Frustrated array of π junctions on the zigzag chain: moment bootstrap

On the infinite zigzag chain (short bonds join i to i + 1, and long bonds i to i + 2), each site has a phase θ and an integer charge n = −i∂/∂θ. A site has 2 short bonds and 2 long bonds. With θ_ij = θ_i − θ_j,
H = ½ Σ n_i² + (3/2) Σ_short cos θ_ij + 0.15 Σ_long cos θ_ij.
Bound the ground-state energy per site, e.

Bounds and proved ranges are rounded outwards (lower ends down, upper ends up). Gaps come from the rounded bounds.

A first lower bound is an uncertainty relation. Let C + iS = −(3/2) Σ_short exp i(θ − θ_j) − 0.15 Σ_long exp i(θ − θ_j) around a site, so that C² + S² ≤ 10.89. For A = n − i(1/3)S, A†A ≥ 0 reads n² ≥ (1/3)C − (1/9)S². A site's energy is at least ½n² − ½C ≥ (1/18)C² − (1/3)C − 0.605, so e ≥ −1.105.

Trial states give the upper bounds −0.5950 from a mean-field product with |⟨exp iθ⟩| = 0.83; −0.6486 from a product of clusters of 4 sites; −0.6610, −0.6758, −0.6775 and −0.6776 from matrix-product states of bond dimension 2, 4, 8 and 12.

The bootstrap works with the moments of a large periodic lattice's ground state, which stays a ground state when averaged over the space group, complex conjugation, the global phase and (θ, n) → (−θ, −n). Let 1 be a neighbour of site 0 across a short bond and 2 be a neighbour across a long bond, with a prime for another such neighbour, and average over the choices. Products are Weyl-ordered. Then
e = ½⟨n²⟩ + (3/2)⟨cos(θ₀ − θ₁)⟩ + 0.15⟨cos(θ₀ − θ₂)⟩.
Minimizing this under constraints that the ground state obeys gives a lower bound. For any operators O, the matrix ⟨O†O′⟩ is positive (positivity), and ⟨[H, O]⟩ = 0 (stationarity). As no O can lower the energy, the matrix G(O, O′) = ½⟨O†[H, O′] + O′†[H, O]⟩ is positive too (stability). For example,
⟨[H, n₀ exp i(θ₀ − θ₁)]⟩ = 3/4 + ¾⟨cos(θ₁ − θ₁′)⟩ + 0.15⟨cos(θ₁ − θ₂)⟩ − ⟨n₀n₁ cos(θ₀ − θ₁)⟩ + ⟨n₀² cos(θ₀ − θ₁)⟩ − ¾⟨cos(2θ₀ − 2θ₁)⟩ − ¾⟨cos(2θ₀ − θ₁ − θ₁′)⟩ − 0.15⟨cos(2θ₀ − θ₁ − θ₂)⟩ = 0
⟨[H, n₀ exp i(θ₀ − θ₂)]⟩ = 0.075 + (3/2)⟨cos(θ₁ − θ₂)⟩ + 0.075⟨cos(θ₂ − θ₂′)⟩ − ⟨n₀n₂ cos(θ₀ − θ₂)⟩ + ⟨n₀² cos(θ₀ − θ₂)⟩ − 0.075⟨cos(2θ₀ − 2θ₂)⟩ − (3/2)⟨cos(2θ₀ − θ₁ − θ₂)⟩ − 0.075⟨cos(2θ₀ − θ₂ − θ₂′)⟩ = 0
G(n, n) = −(3/2)⟨cos(θ₀ − θ₁)⟩ − 0.15⟨cos(θ₀ − θ₂)⟩
G(exp(iθ), exp(iθ)) = 1/2
G(n exp(iθ), n exp(iθ)) = 1/8 + (3/2)⟨n²⟩ − (3/2)⟨cos(θ₀ − θ₁)⟩ − 0.15⟨cos(θ₀ − θ₂)⟩
G(exp(iθ), n exp(iθ)) = 1/4 + ⟨n²⟩

The first rung is positivity for the operators 1, n₀, and n_j and exp ±iθ_0j for the 4 neighbours j of site 0. Later rungs add stationarity and stability, which grow with the moments in use, and these groups of operators (not counting any that the first rung has):
phases (29 operators): exp iθ within seven steps
far (42 operators): n and exp iθ_ij on bonds with an end within two steps
two-step (20 operators): exp iθ_ik for two-step paths ijk that contain site 0
doubles (44 operators): exp 2iθ_ij on bonds at site 0, and exp ±i(θ_ji + θ_jk) for paths ijk that contain site 0
kicks (26 operators): exp iθ_i times 1, n_i, n_j or exp iθ_ij on the same bonds
currents (16 operators): n_i exp ±iθ_ij there
Each dual certificate is checked in interval arithmetic. Its residual is controlled by a priori bounds from ⟨n²⟩ ≤ 3.4, which holds because e is at most the energy of n = 0.

Each row keeps the earlier constraints. Where there was a choice, the first column shows the gap that each candidate would leave, and the best was taken. Gaps to −0.6776 are relative to the best trial state's gain over the state n = 0, which is 0.6776.
gap if added | added | moments | largest matrix | e ≥ | gap | seconds (other candidates excluded)
– | first rung | 15 | 14 | −0.7694 | 14% | 0.01
phases 14%, far 12%, two-step 12%, doubles 5.2%, kicks 5.6%, currents 5.8%, stationarity 14%, stability 14% | doubles | 166 | 58 | −0.7131 | 5.2% | 0.07
phases 5.2%, far 3.7%, two-step 4.5%, kicks 5.2%, currents 3.4%, stationarity 5.2%, stability 5.2% | currents | 206 | 74 | −0.7005 | 3.4% | 0.1
phases 3.4%, far 1.8%, two-step 2.8%, kicks 3.4%, stationarity 3.3%, stability 3.1% | far | 387 | 116 | −0.6900 | 1.8% | 0.4
phases 1.8%, two-step 1.8%, kicks 1.8%, stationarity 1.8%, stability 1.4% | stability | 782 | 116 | −0.6871 | 1.4% | 2
phases 1.4%, two-step 1.4%, kicks 1.4%, stationarity 1.3% | stationarity | 782 | 116 | −0.6863 | 1.3% | 2
phases 1.3%, two-step 1.3%, kicks 1.3% | two-step | 859 | 130 | −0.6861 | 1.3% | 2
phases 1.3%, kicks 1.3% | phases | 879 | 130 | −0.6861 | 1.3% | 3
– | kicks | 1149 | 130 | −0.6861 | 1.3% | 3
The last rung has 129 stationarity equations. Its gap is 2.2% without doubles, 2.0% without currents, 1.8% without far, 1.8% without stability, 1.4% without stationarity and still 1.3% without any one of two-step, phases or kicks.

Some optimal moments of the first and last rungs follow. They are uncertified, and quantities at an optimum use their unrounded values. Extremizing a moment on the last rung, with the energy held below the best trial state's, proves a range for it. A dash marks a first-rung moment that isn't in e.
moment | first rung | last rung | proved range
⟨n²⟩ | 0.462 | 0.601 | 0.568 to 0.645
⟨cos(θ₀ − θ₁)⟩ | −0.734 | −0.721 | −0.732 to −0.700
⟨cos(θ₀ − θ₂)⟩ | 0.667 | 0.629 | 0.581 to 0.657
⟨n₀n₁⟩ | – | −0.233 | −0.253 to −0.208
⟨cos(2θ₀ − 2θ₁)⟩ | – | 0.276 | 0.256 to 0.289
At the last optimum, G(exp(iθ), n exp(iθ))² ≤ G(exp(iθ), exp(iθ)) G(n exp(iθ), n exp(iθ)) reads 0.851² ≤ 0.500 × 2.01. In all, −0.6861 ≤ e ≤ −0.6776. Fitted to the last rung's moments, the operator A ≈ n₀ + 0.75i Σ_short sin θ_0j − 0.21i Σ_long sin θ_0j + 0.11i Σ_short sin 2θ_0j + 0.064i Σ_long sin 2θ_0j has ⟨A†A⟩ = 0.0095 before rounding, against 0.60 for its first term alone, so its square is a nearly tight constraint.

With doubles, currents, far, stability and stationarity added, at other Josephson couplings:
factor | e ≥ | trial state's e | ⟨n²⟩
1/4 | −0.0645 | −0.0631 | 0.103 to 0.153
1/2 | −0.2322 | −0.2229 | 0.27 to 0.42
2 | −1.7330 | −1.7230 | 0.892 to 0.955
4 | −4.0082 | −3.9984 | 1.328 to 1.378